Completing the square for LiHeH₂⁶⁺ as a fork

Nucleus 1 (charge 2) is at (0,0,0); nuclei 2,3 (charge 1) are at height z = 0.36, 0.3 from the z axis, at azimuths 0° and 180°; nucleus 4 (charge 3) is at (0,0,−0.6). They are held fixed. An electron in ℝ³, at distances r₁, …, r₄ from them, has H = −½Δ − 2/r₁ − 1/r₂ − 1/r₃ − 3/r₄ in atomic units. We bound its ground energy E from below by an inequality that holds point by point.

Bounds are rounded outwards (lower ones down, upper ones up). Gaps, and the percentages of them closed, come from the printed numbers.

For any real vector field F, ‖∇ψ + Fψ‖² ≥ 0 shows that E is at least the infimum of W = V + ½div F − ½|F|², V being H's potential. With unit vectors uᵢ pointing away from the nuclei, div uᵢ = 2/rᵢ. So F = 2u₁ + u₂ + u₃ + 3u₄ cancels V exactly, but reaches |F| = 7 far away and proves only E ≥ −24.5.

The point group C₂v makes the sites within {2,3} equivalent. The distances are
site | to 1 | to 2 | to 3 | to 4
1 | 0 | 0.469 | 0.469 | 0.6
2 | 0.469 | 0 | 0.6 | 1.01
4 | 0.6 | 1.01 | 1.01 | 0

Keep those cusps but let F = Σ fᵢuᵢ weaken with tᵢ = rᵢ/(rᵢ + 0.6). Then V + ½div F = Σ [(fᵢ − Zᵢ)/rᵢ + ½uᵢ·∇fᵢ], Zᵢ being the charges. Tuning the coefficients, and then searching among round ones nearby, gives
f₁ = 2 − 3.5t₁ + t₁² + 3t₁(t₂+t₃) + 4.5t₁t₄,
f₂ = 1 − t₂ − 3.5t₂² + 0.5t₂t₁ − 0.5t₂t₃ + t₂t₄,
f₄ = 3 − 3t₄ − 6t₄² + 3t₄t₁ + t₄(t₂+t₃),
and the others by symmetry. Far away every t is 1, so Σ fᵢ = 10 + 2×(−2.5) + (−1) = 4 and W = −8. At some nearer points, in floating point, with W from the two rounded columns before it:
point | all tᵢ | all fᵢ | V + ½div F | ½F² | W
centroid | 0.05 0.43 0.43 0.51 | 2.07 0.07 0.07 0.40 | −7.996 | 2.774 | −10.770
midway 1–2 | 0.28 0.28 0.45 0.57 | 2.43 0.58 0.11 0.24 | −7.515 | 2.187 | −9.702
midway 2–3 | 0.38 0.33 0.33 0.62 | 2.62 0.49 0.49 −0.02 | −6.297 | 3.382 | −9.679
midway 1–4 | 0.33 0.55 0.55 0.33 | 2.54 −0.47 −0.47 2.03 | −9.124 | 0.061 | −9.185
midway 2–4 | 0.24 0.46 0.52 0.46 | 2.42 −0.04 −0.30 1.16 | −8.360 | 2.101 | −10.461
At a nucleus W stays finite, but can depend on the direction of approach: −11.17 ± 0.13 at 1, −8.50 ± 1.13 at 2 and −9.23 ± 1.68 at 4. The lowest value that a search finds is −11.322, at the distances 0.65, 0.95, 1.1, 0.28 from the nuclei. Points prove nothing between them, so interval arithmetic covers space, up to symmetry, with about 70000 boxes, and proves W ≥ −11.33 in all of them and beyond. Hence E ≥ −11.33.

W is concave in the coefficients, so tuning them is a convex problem. The proved floors below come from unrounded coefficients, tuned with a penalty on their size and a margin far away to spare boxes; the last column is the optimum without those, on sample points and uncertified. If ten million boxes give no proof, the penalty is raised, and the table counts only the last try. Gaps are measured from the top of −10.7110 ≤ E ≤ −10.7021, which 15 Sturmian shells give in 2.6 s.
terms in fᵢ | coefficients | E ≥ | gap/(−E) | boxes | time | optimum
tᵢ | 3 | −15.7 | 47% | 10000 | 0.8 s | −15.7
up to tᵢ² | 6 | −12.6 | 18% | 100000 | 0.6 s | −12.6
up to tᵢ⁴ | 12 | −12.1 | 13% | 3000000 | 3.0 s | −12.0
up to tᵢ², tᵢtⱼ | 13 | −11.06 | 3.3% | 700000 | 1.7 s | −11.02
up to tᵢ³, tᵢtⱼ | 16 | −10.88 | 1.7% | 800000 | 1.9 s | −10.87
up to tᵢ⁴, tᵢtⱼ, tᵢ²tⱼ, tᵢtⱼ² | 33 | −10.779 | 0.72% | 6000000 | 12 s | −10.735

From the optimum −12.6, two more powers of tᵢ close 32% of the gap, and the products tᵢtⱼ instead close 83%. Leaving out one product and its symmetric partners lowers the optimum −11.02 to −11.34 for t₁t₄ (0.6 apart), −11.15 for t₂t₄ (1.01 apart) and −11.11 for t₁t₂ (0.469 apart), but widens the fourth row's optimal gap by under a fifth for t₂t₃ (0.6 apart).